Effective mass along ∇x from the ground state's density, in a square lattice with plane group p4gm

In the infinite continuum, H = −∇² + (∇²√ρ)/√ρ has ground state √ρ, where

ρ = 1 + 0.5 C₁ + 0.25 C₂
C₁ = cos 2x cos 2y
C₂ = sin 3x sin 2y − sin 2x sin 3y

For small k along ∇x the lowest band is φ|k|². Bound φ = m/m*, which is also a mean-field condensate's superfluid fraction at this density.

Bounds are rounded outwards (lower ones down, upper ones up). Percentages come from the printed numbers.

For periodic u, the state √ρ exp(iκ(x + u)) has energy κ²J, where J = ⟨ρ|∇(x + u)|²⟩ is a mean over the cell. The best u is exact to order κ², so φ = min J. Subdividing the cell proves 0.41 ≤ ρ ≤ 1.6, so φ ≥ 0.41. By Cauchy–Schwarz, any conserved current also gives a lower bound. A uniform one gives φ ≥ 1/⟨1/ρ⟩ ≥ 0.89, and straight streamlines (Leggett) the mean of each line's harmonic mean, φ ≥ 0.89. At fixed x, ρ averages to 1, so no u(x) improves on φ ≤ 1.

Any u has a residual r = ∇·ρ∇(x + u), and correcting it would lower J by exactly ⟨r (−∇·ρ∇)⁻¹ r⟩. Replacing ρ there by its extremes puts the minimum between J − R/0.41 and J − R/1.6, where R = ⟨r (−∇²)⁻¹ r⟩. These 18 waves are needed, with −∇²f = tf:

wave | t | mean square
f₁ = sin 2x cos 2y | 8 | 1/4
f₂ = cos 3x sin 2y | 13 | 1/4
f₃ = cos 2x sin 3y | 13 | 1/4
f₄ = sin y | 1 | 1/2
f₅ = sin x cos y | 2 | 1/4
f₆ = sin 4x | 16 | 1/2
f₇ = cos 4x sin y | 17 | 1/4
f₈ = cos x sin 4y | 17 | 1/4
f₉ = sin 5y | 25 | 1/2
f₁₀ = sin 5x cos y | 26 | 1/4
f₁₁ = sin x cos 5y | 26 | 1/4
f₁₂ = sin 4x cos 4y | 32 | 1/4
f₁₃ = sin 6x | 36 | 1/2
f₁₄ = cos 5x sin 4y | 41 | 1/4
f₁₅ = cos 4x sin 5y | 41 | 1/4
f₁₆ = sin 5x cos 5y | 50 | 1/4
f₁₇ = sin 6x cos 4y | 52 | 1/4
f₁₈ = sin 4x cos 6y | 52 | 1/4

∇x·∇C₁ = −2 f₁ and ∇x·∇C₂ = 3 f₂ − 2 f₃. So u = 0 has r = −f₁ + 0.75 f₂ − 0.5 f₃ and R = 1²×(1/4)/8 + 0.75²×(1/4)/13 + 0.5²×(1/4)/13 ≈ 0.04688, giving 0.885 ≤ φ ≤ 0.971, which gains nothing from below. Next vary u in f₁, f₂ and f₃.

−∇·(C₁∇f₁) = 2 f₆ + 4 f₁₂
−∇·(C₂∇f₁) = (1/2) f₄ + (3/2) f₇ + (3/2) f₈ − (5/2) f₉ − (9/2) f₁₄ + (9/2) f₁₅
−∇·(C₁∇f₂) = (11/4) f₈ + (23/4) f₁₄
−∇·(C₂∇f₂) = (1/4) f₅ − (13/4) f₁₀ − (13/4) f₁₁ + (9/2) f₁₃ + (25/4) f₁₆ − (13/2) f₁₇
−∇·(C₁∇f₃) = (3/4) f₄ + (11/4) f₇ + (15/4) f₉ + (23/4) f₁₅
−∇·(C₂∇f₃) = (1/4) f₅ − 2 f₆ + (13/4) f₁₀ − (13/4) f₁₁ − (25/4) f₁₆ + (13/2) f₁₈

With coefficients c₁, c₂ and c₃, J = 1 + 0.5 c₁ − 0.375 c₂ + 0.25 c₃ + 2 c₁² + 3.25 c₂² + 3.25 c₃². Near its minimum, u = −0.12 f₁ + 0.06 f₂ − 0.04 f₃ has J ≈ 0.95320 and
r = −0.04 f₁ − 0.03 f₂ + 0.02 f₃ + 0.03 f₄ − 0.00125 f₅ + 0.1 f₆ + 0.1 f₇ − 0.0375 f₈ + 0.08125 f₁₀ + 0.01625 f₁₁ + 0.24 f₁₂ − 0.0675 f₁₃ − 0.3075 f₁₄ + 0.25 f₁₅ − 0.15625 f₁₆ + 0.0975 f₁₇ + 0.065 f₁₈.
Then R ≈ 0.00273 (its largest parts being 21% from f₁₄, 16% from f₁₂ and 16% from f₄), so 0.9465 ≤ φ ≤ 0.9515. The best u has the symmetry of ∇x·∇ρ, and all such waves up to a cutoff give:

symmetrized waves in u | J ≤ | φ ≥ | φ ≤ | width/(1 − φ) | time
11 with t ≤ 13 | 0.9527 | 0.9470 | 0.9513 | 8.6% | 0.9 ms
25 with t ≤ 32 | 0.9516 | 0.9483 | 0.9508 | 5.0% | 55 ms
56 with t ≤ 72 | 0.95015 | 0.94995 | 0.95010 | 0.30% | 6 ms
124 with t ≤ 157 | 0.9500588 | 0.9500522 | 0.9500571 | 0.0098% | 82 ms
273 with t ≤ 346 | 0.95005563 | 0.95005560 | 0.95005563 | 6.0×10⁻⁵% | 80 ms

So 1.05256994 ≤ m*/m ≤ 1.05256998. Second order in ρ − 1 gives 1 − 0.04688, which is provably too high, by about 6.1% of 1 − φ.

Changing the modulation gives:

ρ | second order | certified φ
1 + 0.25 C₁ + 0.125 C₂ | 0.9883 | [0.9881, 0.9882]
1 + 0.25 C₂ | 0.9844 | [0.9840, 0.9841]
1 + 0.5 C₁ | 0.9688 | [0.9676, 0.9677]